Hydrogen in a hard sphere with a cubic field and a magnetic field

In atomic units and without spin, H = ½(p + A)² − 1/r − 0.2(x⁴ + y⁴ + z⁴ − 3x²y² − 3y²z² − 3z²x²), with A = (−y, x, 0), in the continuum ball r < 2, with ψ = 0 at its wall. Enclose E, the lowest level with L_z ≡ 2 mod 4 and even parity in z. Levels are counted within that sector.

Bounds are rounded outwards (lower ones and floors down, upper ones up). Gaps come from the printed numbers.

Split off U = −0.2(x⁴ + y⁴ + z⁴ − 3x²y² − 3y²z² − 3z²x²) + 0.5(x² + y²), which is at least −3.2 in the ball. The rest, including L_z, separates, and local energies bound its first levels:
level | orbital (m) | at least | with U = −3.2
1 | 3d (−2) | 1.327 | −1.873
2 | 3d (2) | 5.327 | 2.127
3 | 5g (−2) | 5.646 | 2.446
4 | 7i (−6) | 7.139 | 3.939
5 | 4d (−2) | 7.314 | 4.114
6 | 5g (2) | 9.646 | 6.446

Try f = r²(2 − r)Y(2, −2), where Y(ℓ, m) are normalized spherical harmonics with Condon–Shortley signs.
  (x⁴ + y⁴ + z⁴ − 3x²y² − 3y²z² − 3z²x²)Y(2, −2) = r⁴[(5/21)Y(2, 2) + (1/21)Y(2, −2) − (10√3/231)Y(4, 2) − (10√3/77)Y(4, −2) + (0.011231)Y(6, 2) + (5√182/429)Y(6, −2) + (5√10010/2002)Y(6, −6)], and ⟨r⁴⟩ = 672/143.
  (x² + y²)Y(2, −2) = r²[(6/7)Y(2, −2) − (2√3/21)Y(4, −2)], and ⟨r²⟩ = 112/55.
With ⟨½p²⟩ = 9/2 and ⟨1/r⟩ = 3/4, E ≤ 4.5 − 0.75 − 2 − 32/715 + 48/55 ≤ 2.578, and the variance is 9.994. Temple's bound E ≥ ⟨H⟩ − variance/(ρ − ⟨H⟩) needs a floor ρ under level 2 but above ⟨H⟩, and 2.127 is too low.

To raise it, replace U by sU − 3.2(1 − s), so that every level rises with s. A floor ρ for one level then stays valid at larger s. There, each negative root of (H − ρ)v = μ(H − ρ)²v in a basis gives a floor ρ + 1/μ for one of the levels below (Lehmann). With 200 polynomials, and each s chosen beforehand from their Ritz values:
s | floor used | new floors, from level 1 | seconds, given the matrices
0.55 | 6.446 for level 6 | 0.262, 4.262, 4.591, 6.087, 6.300 | 0.02
0.9 | 6.087 for level 4 | 1.612, 5.612, 5.947 | 0.01
0.95 | 5.947 for level 3 | 1.804, 5.804 | 0.01
With ρ = 5.804 as the floor for level 2, the single function f gives E ≥ 2.5780 − 9.994/3.226 ≥ −0.6. Three orthogonal functions, each normalized, do better:
function | row of H | row of H² | coefficient
r²(2 − r)Y(2, 2) | 6.5780, −0.2238, −0.1388 | 53.2635, −2.7629, −3.7768 | 1
r²(2 − r)Y(2, −2) | −0.2238, 2.5780, 2.0974 | −2.7629, 16.6397, 50.2884 | 30
r²(2 − r)(r − 7/5)Y(2, −2) | −0.1388, 2.0974, 9.8610 | −3.7768, 50.2884, 209.4611 | −7
That mixture has ⟨H⟩ ≈ 1917.5742/950 ≈ 2.0185, ⟨H²⟩ ≈ 4058.5606/950 ≈ 4.2722 and variance 0.198, so 1.966 ≤ E ≤ 2.019.

Lehmann's lower bound is Temple's for the best mixture. Here it and Ritz's upper bound use polynomials in r, x, y and z that vanish at the wall, and Δ ≈ 4.00 is the distance to level 2.
degree | functions | Lehmann from 2.127 | Lehmann from 5.804 | Ritz | gap/Δ | seconds, given the matrices
3 | 2 | no bound | −0.5 | 2.6 | 0.78 | 0.003
4 | 4 | 0.3 | 1.967 | 2.011 | 0.011 | 0.004
5 | 8 | 0.8 | 1.973 | 2.009 | 0.0090 | 0.003
6 | 12 | 1.47 | 1.988 | 2.006 | 0.0045 | 0.003
7 | 20 | 1.63 | 1.9914 | 2.0001 | 0.0022 | 0.003
9 | 40 | 1.9943 | 1.996979 | 1.997070 | 2.3e-5 | 0.006
11 | 70 | 1.9958 | 1.997022 | 1.997059 | 9.3e-6 | 0.008
13 | 112 | 1.9970523 | 1.997054627 | 1.997054706 | 2.0e-8 | 0.01

The best function has ⟨x⁴ + y⁴ + z⁴ − 3x²y² − 3y²z² − 3z²x²⟩ ≈ 0.332 (f has 0.224) and ⟨x² + y²⟩ ≈ 1.42 (f has 1.75), and its largest weights are 0.9970 on Y(2, −2), 0.0016 on Y(2, 2), 0.0011 on Y(6, −6), 1.7e-4 on Y(6, −2) and 6.0e-5 on Y(4, −2) (uncertified).

Scaling the applied fields:
factor | steps in s | level 2's floor before | after | lower | upper
0.1 | 1 | 3.207 | 3.532 | 3.13073 | 3.13074
0.3 | 1 | 2.967 | 3.984 | 2.78023 | 2.78024
0.7 | 2 | 2.487 | 5.058 | 2.25022 | 2.25023
1 | 3 | 2.127 | 5.804 | 1.99705 | 1.99706
1.3 | 3 | 0.886 | 6.113 | 1.85797 | 1.85798